Charge transfer with five strictly correlated electrons on 10 sites of a body-centred cubic lattice

A finite lattice model has five electrons, at most one per site. With coordinates in units of 1/√3, the sites are A (0,1,0), B (1,0,1), C (1,2,1), D (3,2,1), E (0,1,2), F (2,1,2), G (2,3,2), H (1,2,3), J (3,2,3), K (3,4,3). The Coulomb pair energy 60/r is rounded to w = 60, 52, 37, 31, 30, 24, 21, 20 at squared distances r² = 1, 4/3, 8/3, 11/3, 4, 19/3, 8, 9. For 0 ≤ x ≤ 0.8 the mean occupations are ρ = A 0.3, B 0.4, C 0.7, D 0.5, E 0.5, F 0.7, G 0.6, H 0.8 − x, J 0.5, K x. A plan is a mixture of configurations (lists of occupied sites) with these means, and V(x) is the least mean repulsion of any plan.

The pair energies are
   B  C  D  E  F  G  H  J  K
A 60 60 31 52 37 30 31 24 20
B    52 37 60 60 31 37 30 21
C       52 60 60 60 52 37 30
D          31 60 60 37 52 37
E             52 37 60 31 24
F                52 60 60 31
G                   60 60 60
H                      52 37
J                         52

Lower bounds. For a potential u on the sites, let c be the least of repulsion minus summed u over the 252 configurations. Averaging over a plan gives V(x) ≥ c + Σ u_i ρ_i(x), a line of slope u_K − u_H. Each u below is optimal at the stated x, and a configuration that attains c is in brackets.
1. At x = 0, u = (23, 45, 102, 58, 71, 106, 84, 87, 46, 0) has c = 502 − 402 = 100 (ACFGH) and Σuρ = 378 − 87x, so V ≥ 478 − 87x.
2. At x = 0.8, u = (0, 19, 70, 50, 25, 78, 76, 39, 47, 5) has c = 480 − 271 = 209 (ACFGJ) and Σuρ = 249 − 34x, so V ≥ 458 − 34x.
3. Lines 1 and 2 cross at x ≈ 0.38, where u = (18, 40, 92, 53, 47, 101, 79, 63, 46, 0) has c = 480 − 336 = 144 (ACFGJ) and Σuρ = 327.3 − 63x, so V ≥ 471.3 − 63x.
4. Lines 1 and 3 cross at x ≈ 0.28, where u = (23, 45, 97, 53, 66, 101, 84, 82, 46, 0) has c = 502 − 387 = 115 (ACFGH) and Σuρ = 362 − 82x, so V ≥ 477 − 82x.
5. Lines 2 and 3 cross at x ≈ 0.46, where u = (0, 22, 74, 54, 29, 85, 81, 47, 49, 4) has c = 480 − 289 = 191 (ACFGJ) and Σuρ = 272.3 − 43x, so V ≥ 463.3 − 43x.
6. Lines 2 and 5 cross at x ≈ 0.59, where u = (0, 22, 74, 54, 29, 85, 81, 47, 54, 9) has c = 480 − 294 = 186 (ACFGJ) and Σuρ = 274.8 − 38x, so V ≥ 460.8 − 38x.

Upper bounds. At both ends, and wherever the highest line changes, a plan attains it:
x = 0: 0.3 BCDHJ + 0.2 AEFGH + 0.2 CEFGJ + 0.1 ADFGH + 0.1 BCFGH + 0.1 CDEFH costs 0.3·438 + 0.2·471 + 0.2·509 + 0.1·458 + 0.1·524 + 0.1·524 = 478.
Lines 1 and 4, x = 1/5 = 0.2: 0.3 CEFGJ + 0.2 BCDHJ + 0.1 ADEFG + 0.1 ADFGH + 0.1 AEFGH + 0.1 BCDHK + 0.1 BCFHK costs 0.3·509 + 0.2·438 + 0.1·442 + 0.1·458 + 0.1·471 + 0.1·392 + 0.1·440 = 460.6.
Lines 4 and 3, x = 5.7/19 = 0.3: 0.3 CEFGJ + 0.2 BCDHK + 0.1 ADEFG + 0.1 ADFGH + 0.1 AEFGJ + 0.1 BCDHJ + 0.1 BCFHK costs 0.3·509 + 0.2·392 + 0.1·442 + 0.1·458 + 0.1·435 + 0.1·438 + 0.1·440 = 452.4.
Lines 3 and 5, x = 8/20 = 0.4: 0.3 BCDHK + 0.2 AEFGJ + 0.2 CEFGJ + 0.1 ADFGH + 0.1 BCFGJ + 0.1 CDEFK costs 0.3·392 + 0.2·435 + 0.2·509 + 0.1·458 + 0.1·502 + 0.1·437 = 446.1.
Lines 5 and 6, x = 2.5/5 = 0.5: 0.2 AEFGJ + 0.2 BCDHK + 0.2 CEFGJ + 0.1 ADFHK + 0.1 BCDGJ + 0.1 BCFGK + 0.1 CDEFK costs 0.2·435 + 0.2·392 + 0.2·509 + 0.1·381 + 0.1·471 + 0.1·457 + 0.1·437 = 441.8.
Lines 6 and 2, x = 2.8/4 = 0.7: 0.3 BCFGK + 0.2 AEFGJ + 0.2 CDEJK + 0.1 ADFHK + 0.1 BCDGJ + 0.1 CDEFK costs 0.3·457 + 0.2·435 + 0.2·406 + 0.1·381 + 0.1·471 + 0.1·437 = 434.2.
x = 0.8: 0.3 BCFGK + 0.2 AEFGJ + 0.2 CDEJK + 0.1 ADFGK + 0.1 BCDJK + 0.1 CDEFK costs 0.3·457 + 0.2·435 + 0.2·406 + 0.1·418 + 0.1·400 + 0.1·437 = 430.8.
Mixing neighbouring plans attains it in between, so V is exact throughout. Its greatest sag below its end-to-end chord is 8.3, and relative to that the largest gap was 28% with 2 lines, 14% with 3 or 4 and 5.4% with 5.

At a kink two potentials are optimal, so their difference stops a combination of counts n from fluctuating:
x | slope | in every optimal plan
0.2 | −87 → −82 | n(ABGJK) = 2
0.3 | −82 → −63 | 5n(DFJK) − 14n(EH) = −4
0.4 | −63 → −43 | 22n(K) + 21n(J) + 20n(G) + 19n(D) + 2n(FH) = 43, and also n(GK) = 1
0.5 | −43 → −38 | n(JK) = 1
0.7 | −38 → −34 | 4n(A) + n(B) − n(G) − 3n(FJ) − 4n(H) = −3
For any bias b between −63 and −43, V(x) − bx is least at x = 0.4.